Borromean windows of AAABB and its parts, in Yukawa wells

Particles move in the three-dimensional continuum at zero total momentum, with H = Σkᵢpᵢ² + gΣxᵢⱼ v(rᵢⱼ), p = −i∇ and v(r) = −exp(−r)/r. Here k = ħ²/2m is 1 for A and 1/4 for B, and x is 0 for AA, 1 for AB and 0.2 for BB. Like particles are bosons. For AAB, ABB, AAAB, AABB and AAABB, numbered as written, bound the critical g above which H has negative spectrum. Which can be bound while none of their parts is?

Bounds are rounded outwards (lower ones down, upper ones up), which can only narrow a proved window. The table's ratios come from the printed bounds, and are also rounded outwards.

Counting nodes at zero energy shows that p² + gv first binds at g₀ ∈ [1.6798, 1.6799]. So a pair binds at g₀(kᵢ + kⱼ)/x, which is in [2.099, 2.100] for AB and [4.199, 4.200] for BB.
If the kinetic energy T is at least Σaᵢⱼpᵢⱼ², with each pᵢⱼ conjugate to rᵢⱼ, then H ≥ 0 for g ≤ g₀ min(a/x). The naive shares (kᵢ + kⱼ)/(number of bodies − 1) drop each pair's overall motion, and Hall and Post's (kᵢ + kⱼ)(mᵢ + mⱼ)/Σm do not. Better still, take a simplex with squared edges Dᵢⱼ, put (Dⱼₗ − Dᵢₗ)/2Dᵢⱼ of each spectator's pₗ into pᵢⱼ, match T whenever pᵢ = −pⱼ and the rest vanish, and tune D until a is nearly proportional to x. Shares and their equations are exact rationals, used unrounded, and decimals of a/x are rounded down. In the other direction, a trial state has negative energy above g = ⟨T⟩/⟨−Σxv⟩.

AAB. For AB, the naive a/x = 5/8 gives 1.049, and Hall and Post's 25/24 gives 1.749. Edges D₁₂ = 61 and D₁₃ = 34 give p₁₂ = (p₁ − p₂)/2 and p₁₃ = (p₁ − p₃)/2 − (27/68)p₂. Matching needs
a₁₂ + (3721/2312) a₁₃ = 2
(1/4) a₁₂ + (4673/4624) a₁₃ = 5/4
so T = (29/1875) p₁₂² + (2312/1875) (p₁₃² + p₂₃²). Now a/x ≥ 1.233, and nothing binds up to 2.071. A Gaussian with ⟨r²⟩ ≈ (7.28, 4.05) has ⟨T⟩ ≤ 1.376 and ⟨Σxv⟩ ≤ −0.4102, so its energy is negative from g = 3.355.

ABB. For AB and BB, the naive a/x = (5/8, 5/4) gives 1.049, and Hall and Post's (25/36, 20/9) gives 1.166. Edges D₁₂ = 25 and D₂₃ = 21 give p₁₂ = (p₁ − p₂)/2 − (2/25)p₃ and p₂₃ = (p₂ − p₃)/2. Matching needs
1.3364 a₁₂ + (1/4) a₂₃ = 1.25
0.3528 a₁₂ + a₂₃ = 0.5
so T ≈ 0.9013 (p₁₂² + p₁₃²) + 0.1820 p₂₃². Now a/x ≥ (0.9012, 0.9101), and nothing binds up to 1.513. A Gaussian with ⟨r²⟩ ≈ (4.12, 3.49) has ⟨T⟩ ≤ 1.103 and ⟨Σxv⟩ ≤ −0.4506, so its energy is negative from g = 2.448.

AAAB. For AB, the naive a/x = 5/12 gives 0.699, and Hall and Post's 25/28 gives 1.499. Edges D₁₂ = 65 and D₁₄ = 36 give p₁₂ = (p₁ − p₂)/2 and p₁₄ = (p₁ − p₄)/2 − (29/72)(p₂ + p₃). Matching needs
(3/2) a₁₂ + 1.6300 a₁₄ ≈ 2
(1/2) a₁₂ + 1.0189 a₁₄ ≈ 1.25
so T ≈ 0.0004056 (p₁₂² + p₁₃² + p₂₃²) + 1.227 (p₁₄² + p₂₄² + p₃₄²). Now a/x ≥ 1.226, and nothing binds up to 2.059. A Gaussian with ⟨r²⟩ ≈ (7.31, 4.05) has ⟨T⟩ ≤ 2.046 and ⟨Σxv⟩ ≤ −0.6153, so its energy is negative from g = 3.326.

AABB. For AB and BB, the naive a/x = (5/12, 5/6) gives 0.699, and Hall and Post's (5/8, 2) gives 1.049. Edges D₁₂ = 109, D₁₃ = 69 and D₃₄ = 45 give p₁₂ = (p₁ − p₂)/2, p₁₃ = (p₁ − p₃)/2 − (20/69)p₂ − (4/23)p₄ and p₃₄ = (p₃ − p₄)/2. Matching needs
a₁₂ + 2.4955 a₁₃ ≈ 2
(1/4) a₁₂ + 1.5118 a₁₃ + (1/4) a₃₄ ≈ 1.25
0.4253 a₁₃ + a₃₄ ≈ 0.5
so T ≈ 0.004401 p₁₂² + 0.7997 (p₁₃² + p₁₄² + p₂₃² + p₂₄²) + 0.1599 p₃₄². Now a/x ≥ (0.7996, 0.7993), and nothing binds up to 1.342. A Gaussian with ⟨r²⟩ ≈ (6.56, 4.16, 2.75) has ⟨T⟩ ≤ 1.862 and ⟨Σxv⟩ ≤ −0.8572, so its energy is negative from g = 2.173.

AAABB. For AB and BB, the naive a/x = (5/16, 5/8) gives 0.524, and Hall and Post's (25/44, 20/11) gives 0.954. Edges D₁₂ = 161, D₁₄ = 99 and D₄₅ = 55 give p₁₂ = (p₁ − p₂)/2, p₁₄ = (p₁ − p₄)/2 − (31/99)(p₂ + p₃) − (2/9)p₅ and p₄₅ = (p₄ − p₅)/2. Matching needs
(3/2) a₁₂ + 2.6447 a₁₄ ≈ 2
(1/2) a₁₂ + 1.6080 a₁₄ + (1/4) a₄₅ ≈ 1.25
(25/54) a₁₄ + a₄₅ = 0.5
so T ≈ 0.009983 (p₁₂² + p₁₃² + p₂₃²) + 0.7506 (p₁₄² + p₁₅² + p₂₄² + p₂₅² + p₃₄² + p₃₅²) + 0.1525 p₄₅². Now a/x ≥ (0.7505, 0.7625), and nothing binds up to 1.260. A Gaussian with ⟨r²⟩ ≈ (6.77, 4.17, 2.36) has ⟨T⟩ ≤ 2.586 and ⟨Σxv⟩ ≤ −1.263, so its energy is negative from g = 2.048.

Sums of correlated Gaussians (their number and time in brackets) give upper bounds. A cluster also has negative spectrum once any part of it does, which gives the better upper bound 2.100 for AAB (from AB) and 2.100 for AAAB (from AB). The last column is the critical g relative to the g at which one of the cluster's pairs first binds, so it is at most 1.
cluster | critical g ≥ | ≤, small basis | ≤, large basis | ratio
AAB | 2.071 | 2.111 (8, 0.2 s) | 2.103 (32, 1.5 s) | [0.986, 1.000]
ABB | 1.513 | 1.849 (8, 0.2 s) | 1.827 (32, 2.1 s) | [0.720, 0.871]
AAAB | 2.059 | 2.129 (6, 0.4 s) | 2.106 (28, 5.8 s) | [0.980, 1.000]
AABB | 1.342 | 1.689 (10, 0.6 s) | 1.674 (48, 14 s) | [0.639, 0.798]
AAABB | 1.260 | 1.617 (6, 1.5 s) | 1.594 (28, 27 s) | [0.600, 0.760]
For AAB no window below the pair's 2.099 is proved. ABB is bound with no bound part for 1.827 < g ≤ 2.099. For AAAB no window below the pair's 2.099 is proved. AABB has negative spectrum before any pair does, but ABB is only excluded up to 1.513, so which of them binds first is undecided. AAABB has negative spectrum before any pair does, but AABB is only excluded up to 1.342, so which of them binds first is undecided.